Concavity between exact solutions for a sextic potential in five dimensions

(a) A particle in five dimensions has H = −∇² + V with V = r⁶/16 + r⁴/4 − 7r²/4 (ħ²/2m = 1). E₀ is its lowest energy. Enclose E₀ using nearby potentials whose lowest states are known in closed form.
(b) As in (a), with V = 9r⁶/4 + 3r⁴/2 − 47r²/4.

Bounds, including those on roots, are rounded outwards (lower ones down, upper ones up). Gaps and percentages come from the rounded numbers as printed.

(a) The ground state has no node, so work among radial states. Here ∇²ψ = ψ″ + 4ψ′/r, with weight r⁴.

Let λ be the coefficient of r² in V, here −7/4. The lowest level E(λ) is a minimum of linear functions, so it is concave. With φ = e^(−r⁴/16 − r²/4),
  Hφ = [(λ + 3/2)r² + 5/2]φ
  H(r²φ) = [(λ + 5/2)r⁴ + 9r²/2 − 10]φ
  H(r⁴φ) = [(λ + 7/2)r⁶ + 13r⁴/2 − 28r²]φ
At λ = −N − 3/2, H keeps polynomials of degree N in r², times φ. The N + 1 eigenfunctions so found have at most N nodes, so they are the lowest.

N = 0, λ = −3/2: E = 5/2.

N = 1, λ = −5/2: the matrix [[5/2, −10], [−1, 9/2]] has the characteristic polynomial E² − 7E + 5/4, with lowest root 7/2 − √11, between 0.1833 and 0.1834.

N = 2, λ = −7/2: the matrix [[5/2, −10, 0], [−2, 9/2, −28], [0, −1, 13/2]] has the characteristic polynomial E³ − 27E²/2 + 35E/4 + 1015/8, with lowest root between −2.5521 and −2.552.

The chord from N = 0 to 1 lies under the curve, so E₀ ≥ (3/4)(2.5) + (1/4)(0.1833) ≥ 1.9208. The chord from N = 2 to 1, continued, lies over it: E₀ ≤ (7/4)(0.1834) − (3/4)(−2.5521) ≤ 2.2351.

A trial state does better. Take ψ = (1 + 7r²/4)φ with φ = e^(−7r²/8), so that ψ′/φ = 7r/4 − 49r³/16. Averaging over the normalized φ², ⟨rⁿ⁺²⟩/⟨rⁿ⟩ = 2(n + 5)/7, so ⟨r²⟩ = 10/7, ⟨r⁴⟩ = 20/7, ⟨r⁶⟩ = 360/49, ⟨r⁸⟩ = 7920/343 and ⟨r¹⁰⟩ = 205920/2401. Then
  norm = ⟨49r⁴/16 + 7r²/2 + 1⟩ = 35/4 + 5 + 1 = 59/4
  kinetic = ⟨2401r⁶/256 − 343r⁴/32 + 49r²/16⟩ = 2205/32 − 245/8 + 35/8 = 1365/32
  potential = ⟨49r¹⁰/256 + 63r⁸/64 − 283r⁶/64 − 47r⁴/8 − 7r²/4⟩ = 6435/392 + 4455/196 − 12735/392 − 235/14 − 5/2 = −2475/196
and E₀ ≤ (1365/32 − 2475/196)/(59/4) = 47085/23128 < 2.0359.

So 1.9208 ≤ E₀ ≤ 2.0359, a gap of 2.9% of the zero-point energy (3.96). Numerically (uncertified) E₀ ≈ 1.95654. On the same scale the lower bound misses it by 0.90%, and the upper bounds 2.2351 and 2.0359 by 7.0% and 2.0%.

(b) Let λ be the coefficient of r² in V, here −47/4. With φ = e^(−3r⁴/8 − r²/4),
  Hφ = [(λ + 41/4)r² + 5/2]φ
  H(r²φ) = [(λ + 65/4)r⁴ + 9r²/2 − 10]φ
  H(r⁴φ) = [(λ + 89/4)r⁶ + 13r⁴/2 − 28r²]φ
At λ = −6N − 41/4, H keeps polynomials of degree N in r², times φ.

N = 0, λ = −41/4: E = 5/2.

N = 1, λ = −65/4: the matrix [[5/2, −10], [−6, 9/2]] has the characteristic polynomial E² − 7E − 195/4, with lowest root 7/2 − √61, between −4.3103 and −4.3102.

N = 2, λ = −89/4: the matrix [[5/2, −10, 0], [−12, 9/2, −28], [0, −6, 13/2]] has the characteristic polynomial E³ − 27E²/2 − 925E/4 + 9015/8, with lowest root between −12.4212 and −12.4211.

The chord from N = 0 to 1 lies under the curve, so E₀ ≥ (3/4)(2.5) + (1/4)(−4.3103) ≥ 0.7974. The chord from N = 2 to 1, continued, lies over it: E₀ ≤ (7/4)(−4.3102) − (3/4)(−12.4212) ≤ 1.7731.

A trial state does better. Take ψ = (1 + 6r²)φ with φ = e^(−15r²/8), so that ψ′/φ = 33r/4 − 45r³/2. Averaging over the normalized φ², ⟨rⁿ⁺²⟩/⟨rⁿ⟩ = 2(n + 5)/15, so ⟨r²⟩ = 2/3, ⟨r⁴⟩ = 28/45, ⟨r⁶⟩ = 56/75, ⟨r⁸⟩ = 1232/1125 and ⟨r¹⁰⟩ = 32032/16875. Then
  norm = ⟨36r⁴ + 12r² + 1⟩ = 112/5 + 8 + 1 = 157/5
  kinetic = ⟨2025r⁶/4 − 1485r⁴/4 + 1089r²/16⟩ = 378 − 231 + 363/8 = 1539/8
  potential = ⟨81r¹⁰ + 81r⁸ − 1611r⁶/4 − 279r⁴/2 − 47r²/4⟩ = 96096/625 + 11088/125 − 7518/25 − 434/5 − 47/6 = −573359/3750
and E₀ ≤ (1539/8 − 573359/3750)/(157/5) < 1.2574.

So 0.7974 ≤ E₀ ≤ 1.2574, a gap of 5.1% of the zero-point energy (9.03). Numerically (uncertified) E₀ ≈ 0.91297. On the same scale the lower bound misses it by 1.3%, and the upper bounds 1.7731 and 1.2574 by 9.5% and 3.8%.